Magnetization steps of spins 1/2 on an octagonal bipyramid

All 10 sites have spin s = 1/2. H = Σ J Sᵢ·Sⱼ over 24 bonds:
J = 2 on 1–2, 1–8, 2–3, 3–4, 4–5, 5–6, 6–7, 7–8
J = 1 on 1–9, 1–10, 2–9, 2–10, 3–9, 3–10, 4–9, 4–10, 5–9, 5–10, 6–9, 6–10, 7–9, 7–10, 8–9, 8–10
Bound the lowest energy E(S) of each total spin. With M the total Sᶻ, which M are provably the ground state's in H − hM?

Bounds on E(S) are rounded outwards (lower ones down, upper ones up). Gaps, steps and percentages come from the printed numbers.

The polarized state has E(5) = 8×0.5 + 16×0.25 = 8. A magnon Σ uᵢS⁻ᵢ lowers this by ε if εuᵢ = Σⱼ J sⱼ(uᵢ − uⱼ). Here Σⱼ J sⱼ is 3 on {1…8} and 4 on {9,10}, which leads to ε(ε − 3)²(ε − 4)(ε − 5)²(ε² − 6ε + 7)² = 0. The largest ε is 5 (2-fold). Magnons are bosons whose hard cores and SᶻSᶻ repulsion (J > 0) only raise the energy, so E(5 − k) ≥ 8 − 5k, and ε is the saturation field. A mode with this ε has u = 1 on {1,3,5,7} and −2 on {9,10}, and 0 elsewhere.

For S = 2, split H − 4M into solvable pieces and their symmetry images, whose minima add up to a lower bound. S(A) sums the spins on the sites A, and a ⊗ b → c gives the sizes of two spins and of their sum. M′ is a piece's own M:
  S₁·S₂ − M′ is least at 1/2 ⊗ 1/2 → 0: −0.75 − 1×0 = −0.75; likewise S₁·S₈, S₂·S₃, S₃·S₄, S₄·S₅, S₅·S₆, S₆·S₇ and S₇·S₈
  0.25 S(1,2,9)² − 0.5M′ is least at spin 1/2: 0.25×0.75 − 0.5×(1/2) = −0.0625 [16 images]
Bonds in several pieces get their full J: 1 + 2×0.5 = 2 on 1–2; 2×0.5 = 1 on 1–9 (and bonds equivalent by symmetry). The pieces' fields total 2×1 + 4×0.5 = 4 on 1…8; 8×0.5 = 4 on 9, 10. Subtract the squares' s(s+1) terms, 9. The sum is −8×0.75 − 16×0.0625 − 9 = −16, so at M = S, E(S) ≥ −16 + 4S.

A moment bound minimizes ⟨H⟩ requiring only ⟨O†O⟩ ≥ 0 for spin polynomials O of a given degree (at degree 3, scalars and vectors on connected sites), and that S² acts as S(S+1) in the moments used. From degree 2 it also uses two facts about a sector's lowest state: ⟨[H, Sᵢ·Sⱼ×Sₖ]⟩ = 0, and ⟨[O, [H, O]]⟩ ≥ 0 for O = Σ c Sᵢ·Sⱼ. At S = 2 the sizes are 6 (<0.1 s), 48 (<0.1 s) and 170 (0.3 s) moments. Certified bounds on E(S), with the pieces retuned for each S:
S | multiplets | magnons ≥ | pieces ≥ | degree 1 ≥ | degree 2 ≥ | degree 3 ≥ | trial ≤
4 | 9 | 3.000 | 2.200 | −3.501 | 2.881 | 2.999 | 3.000
3 | 35 | −2.000 | −3.315 | −7.501 | −1.721 | −1.604 | −1.603
2 | 75 | −7.000 | −8.000 | −10.501 | −5.310 | −5.258 | −5.256
1 | 90 | −12.000 | −10.000 | −12.501 | −7.332 | −7.303 | −7.302
0 | 42 | −17.000 | −10.000 | −13.501 | −8.308 | −8.257 | −8.256

Relative to the spectrum's width, about 8 + 8.256 = 16.256, the worst gaps to the trial energies are 54% for magnons (at S = 0), 17% for pieces (at S = 2), 40% for degree 1 (at S = 4), 0.73% for degree 2 (at S = 4) and mere rounding for degree 3.

M = S is lowest wherever its trial energy − hS is below the lower bound − hS′ of every other spin S′. That proves these steps below saturation:
  M = 0 between h = 0 and −7.303 + 8.256 = 0.953
  M = 1 between h = −7.302 + 8.257 = 0.955 and −5.258 + 7.302 = 2.044
  M = 2 between h = −5.256 + 7.303 = 2.047 and −1.604 + 5.256 = 3.652
  M = 3 between h = −1.603 + 5.258 = 3.655 and 3 + 1.603 = 4.603
  M = 4 between h = 3 + 1.604 = 4.604 and 8 − 3 = 5
The widest of these, at 2/5 of the full M, spans 32% of the saturation field.